Cutting a 16-site piece of the square lattice into fragments: lower bounds in the extended Hubbard model

The sites, with one orbital each, lie on a square grid:

 1   2       3   4
 5   6   7   8   9
10  11      12
13  14  15  16

The 20 nearest-neighbour bonds are 1–2, 3–4, 5–6–7–8–9, 10–11, 13–14–15–16, 1–5, 2–6, 3–8, 4–9, 5–10, 6–11, 8–12, 10–13, 11–14 and 12–16. The Hamiltonian is H = −t Σ hᵢⱼ + U Σ nᵢ↑nᵢ↓ + V Σ (nᵢ − 1)(nⱼ − 1), where hᵢⱼ = Σσ (c†ᵢσ cⱼσ + h.c.) hops along a bond. Here t = 1, U = 8 and V = 2 on the bonds, so energies are in units of t.

We bound E₀, the lowest energy of this finite lattice model with 16 electrons, using interacting pieces of at most six sites.

Bounds are rounded outwards (lower ones down, upper ones up). Gaps and percentages come from the printed numbers.

From above, the best determinant found, with Sᶻ = 1, gives −6.142 and a matrix-product state of bond dimension 200 gives E₀ ≤ −7.347, with a hopping energy of −12.9. For a lower bound, put xᵢ = nᵢ − 1 and qᵢ = xᵢ²/2. Since Σxᵢ = 0, the on-site terms equal 8Σqᵢ. If H is cut into pieces, E₀ is at least the sum of their lowest eigenvalues, each taken over all electron numbers N and spins S (Anderson's bound).

Start with the bonds. Each term is shared equally among those of the 20 pieces that contain it. Like pieces share a row.

piece | how many | N, S | energy ≥
−h₁₂ + 4(q₁ + q₂) + 2x₁x₂ | 5 | 2, 0 | −1.2361
−h₁₅ + 4q₁ + (8/3)q₅ + 2x₁x₅ | 4 | 2, 0 | −1.4416
−h₂₆ + 4q₂ + 2q₆ + 2x₂x₆ | 6 | 2, 0 | −1.5616
−h₅₆ + (8/3)q₅ + 2q₆ + 2x₅x₆ | 2 | 2, 0 | −1.8403
−h₅,₁₀ + (8/3)(q₅ + q₁₀) + 2x₅x₁₀ | 3 | 2, 0 | −1.6943

So E₀ ≥ −5×1.2361 − 4×1.4416 − 6×1.5616 − 2×1.8403 − 3×1.6943 = −30.0800. The pieces' ground states disagree: ⟨q₅⟩ is 0.171 in {1, 5} but 0.229 in {5, 6} (the symmetry-averaged trial state has 0.060). Moving a little of a term to the piece where it contributes the higher energy raises the sum.

The next table tunes the shares, then adds a free-electron piece that spans the whole graph (its minimum is −Σ|one-electron levels|), and then lets overlapping pieces trade terms Sᵢ·Sⱼ, xᵢxⱼ and longer hops that cancel in the sum. A linking piece is a bond that those rings miss, with its neighbours if that makes at most six.

pieces | how many | sites in each | equal | tuned | free piece | trades | gap/hopping energy | seconds
bonds | 20 | 2 | −30.08 | −29.77 | −18.28 | −18.28 | 85% | 1.3
stars (a site and its neighbours) | 16 | 3–5 | −14.47 | −10.25 | −10.25 | −9.90 | 20% | 3.7
connected triples | 34 | 3 | −17.38 | −13.67 | −13.01 | −13.00 | 44% | 6.0
squares with linking pieces | 10 | 4–6 | −12.94 | −9.66 | −9.66 | −9.34 | 15% | 19
connected sets of four | 55 | 4 | −16.43 | −9.84 | −9.84 | −9.47 | 16% | 64
fused squares (joined in pairs where they share a bond) with linking pieces | 9 | 4–6 | −11.72 | −8.56 | −8.56 | −8.27 | 7.2% | 31

For the fused squares with linking pieces, the three steps remove 72%, 0% and 7% of the equal shares' gap.

Here is a whole certificate on the fused squares with linking pieces, with the shares from the column “tuned” rounded. A piece's slack is its mean in the trial state less its bound.

piece | copies | N, S | energy ≥ | slack
−(h₁₂ + h₁₅) − 0.6h₂₆ − 0.5h₅₆ − 0.4h₅,₁₀ − 0.05(h₆,₁₁ + h₁₀,₁₁) + 8q₁ + 7.45q₂ + 6.95q₅ + 0.1q₆ + 2(x₁x₂ + x₁x₅) + 0.45x₂x₆ + 0.95x₅x₆ + 1.15x₅x₁₀ − 0.1x₆x₁₁ + 0.05x₁₀x₁₁ | 1 | 6, 0 | −1.556 | 0.153
−0.4(h₂₆ + h₅₆) − 0.9h₆₇ − 0.6h₆,₁₁ − 0.2h₇₈ + 0.55(q₂ + q₁₁) + 0.3q₅ + 8.15q₆ + 4.8q₇ − 0.1q₈ + 1.55x₂x₆ + 1.25x₅x₆ + 1.45x₆x₇ + x₆x₁₁ + 0.65x₇x₈ | 1 | 4, 0 or 8, 0 | −1.060 | 0.255
−(h₃₄ + h₄₉) − 0.55(h₃₈ + h₈₉) + 7.35(q₃ + q₉) + 8q₄ − 0.5q₈ + 2(x₃x₄ + x₄x₉) + 0.45(x₃x₈ + x₈x₉) | 1 | 3, 1/2 or 5, 1/2 | −1.338 | 0.086
−0.2(h₃₈ + h₈₉) − 0.1h₆₇ − 0.5h₇₈ − 0.25h₈,₁₂ + 0.35(q₃ + q₉) − 0.05q₆ + 2.75q₇ + 4.1q₈ + 0.4q₁₂ + 0.75(x₃x₈ + x₈x₉) + 0.55(x₆x₇ + x₇x₈) + 0.8x₈x₁₂ | 1 | 5, 3/2 or 7, 3/2 | −0.509 | 0.115
−0.25(h₃₈ + h₈₉) − 0.3h₇₈ − 0.6h₈,₁₂ − 0.2h₁₂,₁₆ + 0.3(q₃ + q₉) + 0.45q₇ + 4.55q₈ + 4q₁₂ + 0.2q₁₆ + 0.8(x₃x₈ + x₇x₈ + x₈x₉) + 0.65x₈x₁₂ + 0.95x₁₂x₁₆ | 1 | 6, 1 | −0.680 | 0.139
−0.1h₅₆ − 0.6(h₅,₁₀ + h₁₃,₁₄) − 0.35h₆,₁₁ − 0.95h₁₀,₁₁ − h₁₀,₁₃ − 0.55h₁₁,₁₄ + 0.75q₅ − 0.2q₆ + 8q₁₀ + 7.1q₁₁ + 7.5q₁₃ + 0.85q₁₄ − 0.2x₅x₆ + 0.85x₅x₁₀ + 1.1x₆x₁₁ + 1.95x₁₀x₁₁ + 2x₁₀x₁₃ + 0.9x₁₁x₁₄ + 0.6x₁₃x₁₄ | 1 | 5, 1/2 or 7, 1/2 | −1.674 | 0.214
−0.15h₈,₁₂ − 0.45h₁₂,₁₆ − 0.3h₁₅,₁₆ − 0.05q₈ + 3.05q₁₂ + 0.4q₁₅ + 3.75q₁₆ + 0.55x₈x₁₂ + 0.85x₁₂x₁₆ + 0.3x₁₅x₁₆ | 1 | 4, 0 | −0.437 | 0.064
−0.45h₁₁,₁₄ − 0.4h₁₃,₁₄ − 0.9h₁₄,₁₅ − 0.25h₁₅,₁₆ + 0.35(q₁₁ + q₁₆) + 0.5q₁₃ + 7.2q₁₄ + 5q₁₅ + 1.1x₁₁x₁₄ + 1.4x₁₃x₁₄ + 1.45x₁₄x₁₅ + 0.85x₁₅x₁₆ | 1 | 5, 1/2 | −0.925 | 0.199
−0.35h₁₂,₁₆ − 0.1h₁₄,₁₅ − 0.45h₁₅,₁₆ + 0.55q₁₂ − 0.05q₁₄ + 2.6q₁₅ + 3.7q₁₆ + 0.2x₁₂x₁₆ + 0.55x₁₄x₁₅ + 0.85x₁₅x₁₆ | 1 | 3, 1/2 or 5, 1/2 | −0.461 | 0.069

So E₀ ≥ −1.556 − 1.060 − 1.338 − 0.509 − 0.680 − 1.674 − 0.437 − 0.925 − 0.461 = −8.640. The slacks add up to 1.294, which is this certificate's gap up to rounding, and 20% of that lies in the piece on {2, 5, 6, 7, 8, 11}. The best entry in the table of all the cuts gives −8.27 ≤ E₀ ≤ −7.347.